A sum of squares for two coupled anharmonic coordinates

(a) A particle in two dimensions has H = −∇² + V with V = x⁴ + 9y⁴ + xy²/2 + y² (ħ²/2m = 1). E₀ is its lowest energy. Enclose E₀ between a sum of squares and a Gaussian.
(b) As in (a), with V = x⁴ + 9y⁴ + 4xy² + y².
(c) As in (a), with V = x⁴ + 9y⁴ + 9xy² + y².

Bounds are rounded outwards (lower ones down, upper ones up). Gaps and percentages come from the rounded numbers as printed.

(a) For any real vector field W, H = ΣAᵢ†Aᵢ + U with Aᵢ = ∂ᵢ + Wᵢ and U = V + div W − |W|². So E₀ ≥ min U.

W = (x, y) has div W = 2 and |W|² = x² + y², so
  U = x⁴ + 9y⁴ + xy²/2 − x² + 2
    = (x² − y²/4 − 1/2)² + (143/16)(y² − 6/143)² + (1/2)(xy + y/2)² + 3y²/8 + 248/143
and E₀ ≥ 248/143 > 1.73.

W = (x, 2y) has div W = 3 and |W|² = x² + 4y², so
  U = x⁴ + 9y⁴ + xy²/2 − x² − 3y² + 3
    = (x² − y²/4 − 1/2)² + (143/16)(y² − 30/143)² + (1/2)(xy + y/2)² + 3y²/8 + 337/143
and E₀ ≥ 337/143 > 2.35.

W = (x, 9y/4) has div W = 13/4 and |W|² = x² + 81y²/16, so
  U = x⁴ + 9y⁴ + xy²/2 − x² − 65y²/16 + 13/4
    = (x² − y²/8 − 1/2)² + (575/64)(y² − 142/575)² + (1/4)(xy + y)² + 22559/9200
and E₀ ≥ 22559/9200 > 2.45.

Upper bound. Let ψ² be Gaussian with variances (α, β) and mean (x₀, 0), so that its kinetic energy is 1/(4α) + 1/(4β). Here ⟨V⟩ = x₀⁴ + 6x₀²α + 3α² + 27β² + x₀β/2 + β. With α = 1/3, β = 1/6 and x₀ = 0, E₀ ≤ (3/4 + 3/2) + (1/3 + 3/4 + 1/6) = 7/2 = 3.5.

So 2.45 ≤ E₀ ≤ 3.50, a gap of 31% of the zero-point energy. Numerically (uncertified) E₀ ≈ 3.435. On the same scale the lower bounds 1.73, 2.35 and 2.45 miss it by 50%, 32% and 29%, and the upper by 1.9%.

(b) W = (x, y) has div W = 2 and |W|² = x² + y², so
  U = x⁴ + 9y⁴ + 4xy² − x² + 2
    = (x² − y²/4 − 3/4)² + (143/16)(y² + 24x/143 − 7/143)² + (1/2)(xy + y)² + (71/286)(x + 21/71)² + 99/71
and E₀ ≥ 99/71 > 1.39.

W = (x, 3y/2) has div W = 5/2 and |W|² = x² + 9y²/4, so
  U = x⁴ + 9y⁴ + 4xy² − x² − 5y²/4 + 5/2
    = (x² − y²/4 − 3/4)² + (143/16)(y² + 24x/143 − 17/143)² + (1/2)(xy + y)² + (71/286)(x + 51/71)² + 239/142
and E₀ ≥ 239/142 > 1.68.

W = (x + 1/3, 2y) has div W = 3 and |W|² = x² + 4y² + 2x/3 + 1/9, so
  U = x⁴ + 9y⁴ + 4xy² − x² − 3y² − 2x/3 + 26/9
    = (x² − 3/4)² + 9(y² + 2x/9 − 1/6)² + x²/18 + 299/144
and E₀ ≥ 299/144 > 2.07.

W = (2y² + x, 2y) has div W = 3 and |W|² = 4y⁴ + 4xy² + x² + 4y², so
  U = x⁴ + 5y⁴ − x² − 3y² + 3
    = (x² − 1/2)² + 5(y² − 3/10)² + 23/10
and E₀ ≥ 23/10 = 2.3.

Upper bound. Here ⟨V⟩ = x₀⁴ + 6x₀²α + 3α² + 27β² + 4x₀β + β. With α = 1/3, β = 1/6 and x₀ = −1/6, E₀ ≤ (3/4 + 3/2) + (505/1296 + 3/4 − 1/9 + 1/6) = 4465/1296 < 3.45.

So 2.30 ≤ E₀ ≤ 3.45, a gap of 34% of the zero-point energy. Numerically (uncertified) E₀ ≈ 3.359. On the same scale the lower bounds 1.39, 1.68, 2.07 and 2.30 miss it by 59%, 50%, 38% and 32%, and the upper by 2.7%.

(c) W = (x/2, y/2) has div W = 1 and |W|² = x²/4 + y²/4, so
  U = x⁴ + 9y⁴ + 9xy² − x²/4 + 3y²/4 + 1
    = (x² − y² − 5/8)² + 8(y² + 5x/16 − 5/32)² + 2(xy + y)² + (7/32)(x + 25/14)² − 127/448
and E₀ ≥ −127/448 > −0.29.

W = (x + 1/2, y) has div W = 2 and |W|² = x² + y² + x + 1/4, so
  U = x⁴ + 9y⁴ + 9xy² − x² − x + 7/4
    = (x² − y² − 1)² + 8(y² + 5x/16 − 1/4)² + 2(xy + y)² + (7/32)(x + 4/7)² + 5/28
and E₀ ≥ 5/28 > 0.17.

W = (3y² + 3x/2, y) has div W = 5/2 and |W|² = 9y⁴ + 9xy² + 9x²/4 + y², so
  U = x⁴ − 9x²/4 + 5/2
    = (x² − 9/8)² + 79/64
and E₀ ≥ 79/64 > 1.23.

Upper bound. Here ⟨V⟩ = x₀⁴ + 6x₀²α + 3α² + 27β² + 9x₀β + β. With α = 1/3, β = 1/6 and x₀ = −1/3, E₀ ≤ (3/4 + 3/2) + (46/81 + 3/4 − 1/2 + 1/6) = 262/81 < 3.24.

So 1.23 ≤ E₀ ≤ 3.24, a gap of 53% of the zero-point energy (3.76). Numerically (uncertified) E₀ ≈ 2.983. On the same scale the lower bounds −0.29, 0.17 and 1.23 miss it by 87%, 75% and 47%, and the upper by 6.8%.